Young-diagram inequalities for the SU(4) chain of linked isosceles triangles

For each n ∈ ℤ, the sites aₙ, bₙ and cₙ have four states (colours), P swaps two sites, and

H = Σₙ [4 [P(aₙ, bₙ) + P(bₙ, cₙ)] + 3 P(aₙ, cₙ) + 2 P(cₙ, aₙ₊₁)].

Bound the ground-state energy per cell, e, in exact rationals.

Bounds and percentage ranges are rounded outwards (lower ends down, upper ends up), but values after ≈ are rounded to the nearest. The gap and percentages come from the printed bounds.

Averaged over n, let x = ⟨P(aₙ, bₙ) + P(bₙ, cₙ)⟩/2, y = ⟨P(aₙ, cₙ)⟩ and z = ⟨P(cₙ, aₙ₊₁)⟩, so that e = 8x + 3y + 2z. A block here is two groups of sites, with one coupling inside each and one between them. The sum P(A) of all swaps in a group equals Σ(column − row) over the boxes of its Young diagram, which has at most four rows and is written by row lengths. The swaps across are P(A; B) = P(A ∪ B) − P(A) − P(B), and α⊗β → γ gives the diagrams of A, B and A ∪ B. A block's lowest level, averaged over its images under the lattice's symmetries, is a linear inequality on the means, and a linear program combines these.

Single bonds give x ≥ −1, y ≥ −1 and z ≥ −1, so e ≥ −8 − 3 − 2 = −13. Such blocks of three, four, five or six gain nothing in x, y and z alone.

Bring in the uncoupled p = ⟨P(aₙ, aₙ₊₁) + P(cₙ, cₙ₊₁)⟩/2, which must cancel in the end:
- P(a₁, c₁, b₂, c₂, a₃; a₂) is least for [221]⊗[1] → [2211], at −5 + 2 = −3, tied with [311]⊗[1] → [3111], so x + y + z + 2p ≥ −3.
- 2P(a₁, a₂; c₁) − P(a₁, a₂) is least for [11]⊗[1] → [111], at 2(−3 + 1) − (−1) = −3, tied with [2]⊗[1] → [21], so 2y + 2z − p ≥ −3.
Then e = (38/5)x + (2/5)(x + y + z + 2p) + y + (4/5)(2y + 2z − p) ≥ −38/5 − 6/5 − 1 − 12/5 = −61/5 = −12.2. An optimal point is x = −1, y = −1, z = −3/5, p = −1/5.

Bring in the uncoupled q = ⟨P(bₙ, aₙ₊₁) + P(cₙ, bₙ₊₁)⟩/2, which must cancel in the end:
- 3P(a₁, b₁, a₂; c₁) − P(a₁, b₁, a₂) is least for [111]⊗[1] → [1111], at 3(−6 + 3) − (−3) = −6, tied with [21]⊗[1] → [211] and [3]⊗[1] → [31], so 2x + 3y + 3z − p − q ≥ −6.
- P(a₁, b₁, b₂, c₂; c₁, a₂) is least for [211]⊗[2] → [2211], at −5 + 2 − 1 = −4, tied with [22]⊗[11] → [2211], [22]⊗[2] → [222] and [31]⊗[11] → [3111], so x + y + p + q ≥ −2.
Then e = 6x + (2/3)(2x + 3y + 3z − p − q) + (2/3)(x + y + p + q) + (1/3)y ≥ −6 − 4 − 4/3 − 1/3 = −35/3 ≈ −11.6667. An optimal point is x = −1, y = −1, z = −1/3, p = 1/3, q = −1/3.

All two-group blocks of up to six among seven consecutive sites (ordered a₁, b₁, c₁, a₂, …), with 12 unknowns, stay at −35/3. The uncoupled p and q were picked with hindsight, by trying subsets of the means in this program's certificate.

From above, take products of antisymmetrized blocks. A swap is −1 inside one, and between blocks its mean is the chance of equal colours. Periods of 1, 2, 3 and 4 cells were searched.
- Single sites, repeated every cell: give colour 1 to a₁, colour 2 to b₁ and colour 3 to c₁. Then x = 0, y = 0 and z = 0, so e ≤ 0.
- Pairs, repeated every four cells: antisymmetrize a₁b₁ in colours {1, 2}, c₁a₂ in colours {3, 4}, b₂c₂ in colours {1, 2}, a₃b₃ in colours {3, 4}, c₃a₄ in colours {1, 2} and b₄c₄ in colours {3, 4}. Then x = (−4×1 + 4×0)/8 = −1/2, y = 0 and z = (−2×1 + 2×0)/4 = −1/2, so e ≤ −5.
- Up to four sites, repeated every two cells: antisymmetrize a₁b₁c₁ in colours {1, 2, 3} and a₂b₂c₂ in colours {1, 2, 4}. Then x = −1, y = −1 and z = 2/9, so e ≤ −95/9 ≈ −10.5556.

Numerically, weighted clusters of 8 sites certify e ≥ −11.227 (1 s for the best cluster tried), and a matrix-product state of bond dimension 32 certifies e ≤ −11.039 (7 s). The gap between the rational bounds −35/3 and −95/9 is 1.11, about 7.8% of the best upper bound's depth below the infinite-temperature energy of 3.25. By the numerical bounds, the rational lower bound's own error is 39 to 57% of that gap.

The matrix-product state has x = −0.980, y = −0.946, z = −0.181, p = 0.133 and q = 0.070 (uncertified). Its excess over −35/3, which includes its own error, is the sum of each inequality's slack times its multiplier:

inequality | slack | multiplier | product
x ≥ −1 | 0.020 | 6 | 0.120
2x + 3y + 3z − p − q ≥ −6 | 0.456 | 2/3 | 0.304
x + y + p + q ≥ −2 | 0.277 | 2/3 | 0.185
y ≥ −1 | 0.054 | 1/3 | 0.018

These products, from the rounded means, add up to 0.627.